Band bottom of a body-centred tetragonal array of quantum dots with space group I422

A particle in the infinite continuum has H = −∇²/(4π²) + V. The cell is spanned by perpendicular vectors of lengths 1, 1 and 1.5, with the extra translation (1/2, 1/2, 1/2). With centres in fractional coordinates, V = −2 in cubes of side 0.22 (parallel to the axes) centred at (1/8, 0.35, 0.1), (1/8, 0.65, 0.9), (0.15, 3/8, 0.4), (0.15, 5/8, 0.6), (0.35, 1/8, 0.9), (0.35, 7/8, 0.1), (3/8, 0.15, 0.6) and (3/8, 0.85, 0.4); and V = 0 elsewhere. Bound its least energy E₀.

Bounds are rounded outwards (lower ones down, upper ones up), and each term in a sum's upper bound is rounded up. Percentage widths come from the printed numbers.

The cubes fill f = 16×0.22³/1.5 ≈ 0.11358 of the cell. So ⟨V⟩ ≈ −0.22716, its variance is σ² ≈ 0.4027, and −2 ≤ E₀ ≤ −0.2271. Wave vectors are listed in the reciprocal basis, so exp(2πi G·r) is periodic for integers G = (h, j, l) with h + j + l even, and |G|² = h² + j² + (4/9)l². The ground state is periodic, and every wave but the constant has kinetic energy t = |G|² ≥ 13/9. Temple's bound fails, since 13/9 − 2 doesn't exceed ⟨V⟩. Capping all those t at 13/9 lowers H to 13/9 + V minus 13/9 times the projector on the constant. So E is a lower bound if 13/9 + V − E is positive, with harmonic mean at least 13/9. At E = −0.9144 that mean is 1/(0.11358/(13/9 − 1.0856) + 0.88642/(13/9 + 0.9144)) ≈ 1.44446.

The Fourier coefficients are V(G) = V f F S, where F is the product of sin x/x at x = π × side × each Cartesian component of G, and S is the mean of exp(−2πi G·r) over the centres. Let w sum |V(G)|² over a set of equivalent G, so that by Parseval the w total σ². Off the constant, H ≥ t − 2, so by the Schur complement any E below −5/9 with Σ w/(t − 2 − E) ≤ ⟨V⟩ − E is a lower bound. Try E = −0.5596, with F and w calculated from unrounded values:

G | count | t | F | S | w | w/(t − 1.4404) ≤
(1, 0, 1) | 8 | 13/9 | 0.890 | 0.048 | 0.0007617 | 0.18834
(0, 0, 2) | 2 | 16/9 | 0.864 | 0.309 | 0.007363 | 0.02183
(1, 1, 0) | 4 | 2 | 0.851 | −0.416 | 0.025796 | 0.04610
(1, 1, 2) | 8 | 34/9 | 0.735 | −0.128 | 0.00368 | 0.00158
(2, 0, 0) | 4 | 4 | 0.711 | −0.155 | 0.00249 | 0.00098
(1, 0, 3) | 8 | 5 | 0.655 | −0.018 | 6.03×10⁻⁵ | 0.00002
(2, 1, 1) | 16 | 49/9 | 0.632 | −0.088 + 0.435i | 0.06518 | 0.01628
(2, 0, 2) | 8 | 52/9 | 0.614 | −0.048 | 0.000355 | 0.00009

The remaining 0.297, or 74% of σ², has t ≥ 64/9 and adds at most 0.05238. The total, 0.32760, is under ⟨V⟩ − E ≥ 0.33244, so E₀ ≥ −0.5596, which beats −0.9144.

Now keep all waves below t = Λ, and write [g] for a function's matrix in them. Schur's bound subtracts ([V²] − [V]²)/(Λ − 2 − E) from [V]. Capping the kinetic energy at Λ replaces [V] by [1/(Λ + V − E)]⁻¹ − Λ + E, since a positive g is at least [1/g]⁻¹. Either way, E is a lower bound if t plus that matrix has no eigenvalue below E.

waves | Λ | Ritz (upper) | Schur | capped | width/(⟨V⟩ − E₀) | time
1 | 13/9 | −0.22 | −1.05 | −0.92 | 1168% | 4 ms
15 | 34/9 | −0.24 | −0.45 | −0.42 | 300% | 5 ms
59 | 64/9 | −0.260 | −0.333 | −0.325 | 108% | 18 ms
153 | 121/9 | −0.282 | −0.302 | −0.300 | 30% | 86 ms
379 | 229/9 | −0.2862 | −0.2931 | −0.2928 | 11% | 0.6 s
975 | 421/9 | −0.2871 | −0.2900 | −0.2900 | 4.8% | 12 s

So −0.2900 ≤ E₀ ≤ −0.2871. The table's percentages take ⟨V⟩ − E₀ as 0.05994. From 153 waves on, the width falls about as Λ^−1.5. The Ritz state has kinetic energy 0.071, and 18% of its weight in the cubes, which fill 11%.

Second-order perturbation theory has Σw/t ≈ 0.00053 + 0.00414 + 0.01290 + 0.00097 + 0.00062 + 0.00001 + 0.01197 + 0.00006, plus at most 0.04177. Its energy, in [−0.3002, −0.2583], isn't placed on either side of E₀ by these bounds.

At other strengths:

V scaled by | ⟨V⟩ | capped, one wave | E₀ from 379 waves
−1 | 0.2272 | 0.0980 | [0.1822, 0.1858]
0.25 | −0.0568 | −0.0801 | [−0.06033, −0.06000]
1 | −0.2272 | −0.9144 | [−0.2928, −0.2862]
4 | −0.9086 | −6.7500 | [−2.55, −2.34]